Quantum Max Cut on a graph with 14 vertices and 24 edges

On 14 qubits, hᵢⱼ = (1 − SWAPᵢⱼ)/2 projects on a singlet. Bound the top eigenvalue λ of Σ hᵢⱼ over the 24 edges 1–2, 1–7, 1–8, 2–3, 2–12, 3–4, 3–11, 4–5, 4–8, 5–6, 5–8, 6–7, 6–9, 6–14, 7–8, 8–9, 8–10, 8–13, 8–14, 9–10, 10–11, 11–12, 12–13, 13–14.

Bounds are rounded outwards (lower ones down, upper ones up). Percentages come from the printed bounds, and the share of λ that the matching achieves is rounded down.

Any state's score bounds λ from below. A maximum cut, {1,3,5,7,9,10,12,14} | {2,4,6,8,11,13}, misses 1–7, 4–8, 8–13, 9–10, and scores 20/2 as a product state. Singlets on the matching 1–7, 2–12, 3–11, 4–5, 6–14, 8–13, 9–10 leave 1/4 on the other edges, and score 7 + 17/4 = 11.25.

From above, a star of d edges has Σh ≤ (d+1)/2, so the positive parts of 2⟨h⟩ − 1 form a fractional matching. Its dual, yᵢ + yⱼ ≥ 1 with y = 1/2 on every vertex, gives λ ≤ (24 + 7)/2 = 15.5.

Squares of Hermitian operators are nonnegative, and expand by h² = h and {hᵢⱼ, hᵢₖ} = (hᵢⱼ + hᵢₖ − hⱼₖ)/2. Images are under the 8 symmetries generated by (1 10)(2 11)(7 9) and (1 4)(2 3)(5 7)(9 14)(10 13)(11 12).
  (9 − 7h₁,₂ − 3(h₂,₃ + h₂,₁₂))² = 81 − 56h₁,₂ − 30(h₂,₃ + h₂,₁₂) − 10.5(h₁,₃ + h₁,₁₂) − 4.5h₃,₁₂, weight 1, 4 images
  (5 − 2(h₅,₆ + h₆,₇ + h₆,₉ + h₆,₁₄))² = 25 − 10(h₅,₆ + h₆,₇ + h₆,₉ + h₆,₁₄) − 2(h₅,₇ + h₅,₉ + h₅,₁₄ + h₇,₉ + h₇,₁₄ + h₉,₁₄), weight 6
  (3 − 2(h₁,₇ + h₁,₈ + h₇,₈))² = 9 − 6(h₁,₇ + h₁,₈ + h₇,₈), weight 10, 4 images
The weighted sum is ≥ 0, with constant 4×81 + 6×25 + 4×10×9 = 834. Dropping non-edges, each coefficient of −h should reach 60:
  1–2, 3–4, 10–11, 12–13: 56, short by 4 each
  1–7, 4–5, 9–10, 13–14: 10×6 = 60
  1–8, 4–8, 8–10, 8–13: 10×6 = 60
  2–3, 2–12, 3–11, 11–12: 2×30 = 60
  5–6, 6–7, 6–9, 6–14: 6×10 = 60
  5–8, 7–8, 8–9, 8–14: 10×6 = 60
Since h ≤ 1, λ ≤ (834 + 16)/60 < 14.1667.

Diagonalization certifies 12.8923 ≤ λ ≤ 12.8924. Measured from the lower end, the stars are 20% off and these squares 9.9%. At level k of a hierarchy, a semidefinite program finds the best sum of squares of degree-k polynomials in Paulis or swaps:
  Pauli level 1 (22 moments): λ ≤ 18.7225, 45% off
  swap level 1 (493 moments, 0.1 s): λ ≤ 13.4483, 4.3% off
  Pauli level 2 (493 moments, 0.3 s): λ ≤ 13.1388, 1.9% off

Uncertified ⟨h⟩ at swap level 1 (in brackets, the top eigenstate), for one edge of each symmetry class: 0.71 (0.66) on 1–2, 0.65 (0.63) on 1–7, 0.32 (0.21) on 1–8, 0.59 (0.60) on 2–3, 0.59 (0.57) on 5–6, 0.50 (0.56) on 5–8.

Total spin 7 scores 0. For each lower total spin S, the top eigenvalue, and its bound from swap level 1 with ⟨hS²⟩ = S(S+1)⟨h⟩ imposed:
  S = 6, irrep [13,1], dimension 14 − 1 = 13: x/2 ≈ 4.595, where x⁴ − 19x³ + 117x² − 265x + 168 = 0; bound 4.596
  S = 5, irrep [12,2], dimension 91 − 14 = 77: 7.206; bound 7.366
  S = 4, irrep [11,3], dimension 364 − 91 = 273: 9.698; bound 9.831
  S = 3, irrep [10,4], dimension 1001 − 364 = 637: 11.414; bound 11.667
  S = 2, irrep [9,5], dimension 2002 − 1001 = 1001: 12.236; bound 12.746
  S = 1, irrep [8,6], dimension 3003 − 2002 = 1001: 12.819; bound 13.347
  S = 0, irrep [7,7], dimension 3432 − 3003 = 429: 12.892; bound 13.368
Only S = 0 and 1 have bounds reaching λ.

By the printed squares alone, the matching achieves 11.25/14.1667 ≥ 79.4% of λ.